The transverse-field Ising model on a polyhedron of 16 triangles and 6 quadrilaterals, at Γ = 1

With Pauli matrices on 16 sites, H = C − Γ Σ Xᵢ and C = Σ J ZᵢZⱼ over 36 bonds:
J = 2 on 2–10, 4–5, 5–6, 5–8, 7–8, 8–14, 9–10, 10–12, 11–12, 12–13
J = 1 on 1–3, 1–4, 2–3, 2–7, 3–13, 4–15, 5–7, 6–8, 9–12, 9–14, 10–11, 13–16, 14–15, 15–16
J = −1 on 1–2, 2–4, 3–4, 3–12, 5–15, 6–7, 7–10, 8–9, 9–11, 13–14, 13–15, 14–16
Bound the lowest energy E₀.

Bounds are rounded outwards (lower ones down, upper ones up), and the values g(b) are rounded down before they are summed. Errors come from the printed bounds.

C is least, −34, in 2 configurations, such as {1,2,5,8,9,11,13,15} down, which frustrates 2–4, 5–8, 10–12, 13–14. So −34 − 16×1 = −50 ≤ E₀ ≤ −34. Give each site half of its bonds' energy, of size at most ½Σ|J|. Xᵢ anticommutes with that, so E₀ ≥ −2×√(1² + 1.5²) − 2×√(1² + 2²) − 2×√(1² + 2.5²) − 6×√(1² + 3²) − 4×√(1² + 4²) ≥ −48.929. That ignores frustration. Sharing out only 0.35C, and bounding the rest by C's minimum, E₀ ≥ −0.65×34 − 2×√(1² + 0.525²) − 2×√(1² + 0.7²) − 2×√(1² + 0.875²) − 6×√(1² + 1.05²) − 4×√(1² + 1.4²) ≥ −45.040.

No off-diagonal element is positive, so E₀ ≥ min Hψ/ψ over configurations, for any ψ > 0 (Barta). Take ψ = r^(C/2) with r = 0.75. If flipping site i raises C by 2bᵢ, then Hψ/ψ = Σ g(bᵢ) with g(b) = −b/2 − 0.75ᵇ, which is at least −4.101 at b = 8, −3.178 at 6, −2.738 at 5, −2.317 at 4, −1.922 at 3, −1.563 at 2, −1.25 at 1, −1 at 0, −0.834 at −1, −0.778 at −2, −0.871 at −3, −1.161 at −4, −1.714 at −5, −2.619 at −6, −5.989 at −8. The worst configuration at 8 of the 31 values of C:
C | configurations | down spins of the worst | Hψ/ψ
−34 | 2 | {1,2,5,8,9,11,13,15} | 2g(6) + 2g(5) + 10g(4) + 2g(3) ≥ −38.846
−28 | 4 | {3,4,6,7,10,12,14} | 2g(6) + g(5) + 8g(4) + 2g(3) + 2g(2) + g(−3) ≥ −35.471
−26 | 44 | {1,2,8,9,11,13,15} | g(8) + g(6) + g(5) + 7g(4) + 3g(3) + 2g(0) + g(−4) ≥ −35.163
−10 | 3224 | {1,2,9,11,13,15} | g(5) + 6g(4) + 3g(3) + 3g(0) + g(−2) + 2g(−8) ≥ −38.162
0 | 6108 | {1,2,5,8…13} | 3g(4) + 2g(3) + 3g(2) + g(1) + 2g(0) + 2g(−2) + g(−5) + 2g(−8) ≥ −33.982
10 | 3106 | {1,2,9,10,12,13,15} | 4g(3) + g(2) + 4g(0) + 2g(−2) + 2g(−4) + g(−6) + 2g(−8) ≥ −31.726
14 | 1628 | {1,2,9…13,15} | 4g(3) + 4g(0) + 4g(−2) + 4g(−8) ≥ −38.756
30 | 2 | {1,4…8,14,15} | 4g(−1) + 4g(−2) + 2g(−4) + 4g(−6) + 2g(−8) ≥ −31.224
The other 23 values of C give at least −36.589, so Barta's bound is E₀ ≥ −38.846.

The eigenvector certifies −35.96705 ≤ E₀ ≤ −35.96704. It has mean X ≈ 0.25, and weight ≈ 0.77 on the 2 minima of C. Optimized Barta and Rayleigh bounds, with sizes counted after symmetry, and errors from that upper end relative to the 1.96704 that it gains below −34:
  log ψ ∝ C (1 parameter): −38.834 (146%) and −35.010 (49%)
  a weight per bond (18 parameters, 0.5 s): −36.269 (15%) and −35.618 (18%)
  + ZᵢZⱼ at distance 2 (50 parameters, 0.9 s): −36.119 (7.7%) and −35.916 (2.6%)
  + all ZᵢZⱼ (64 parameters, 0.7 s): −36.074 (5.4%) and −35.931 (1.8%)
  + any function of each bᵢ (91 parameters, 15 s): −35.990 (1.2%) and −35.9612 (0.30%)
Minimizing ⟨H⟩ subject only to ⟨O†O⟩ ≥ 0 needs no enumeration. It gives −36.463 (25%; 200 moments) with O spanned by 1 and single Paulis and −36.414 (23%; 702 moments, 0.2 s) with bond ZZ too.

The two simple lower bounds at other fields, each retuned, with wC shared out among the sites and the rest bounded by C's minimum:
Γ | w | anticommutation ≥ | r | Barta ≥ | E₀ ≤
0.25 | 0.1 | −36.77 | 0.622 | −34.58 | −34.12
3 | 1 | −67.19 | 0.865 | −60.10 | −53.84
10 | 1 | −166.96 | 0.952 | −163.94 | −161.65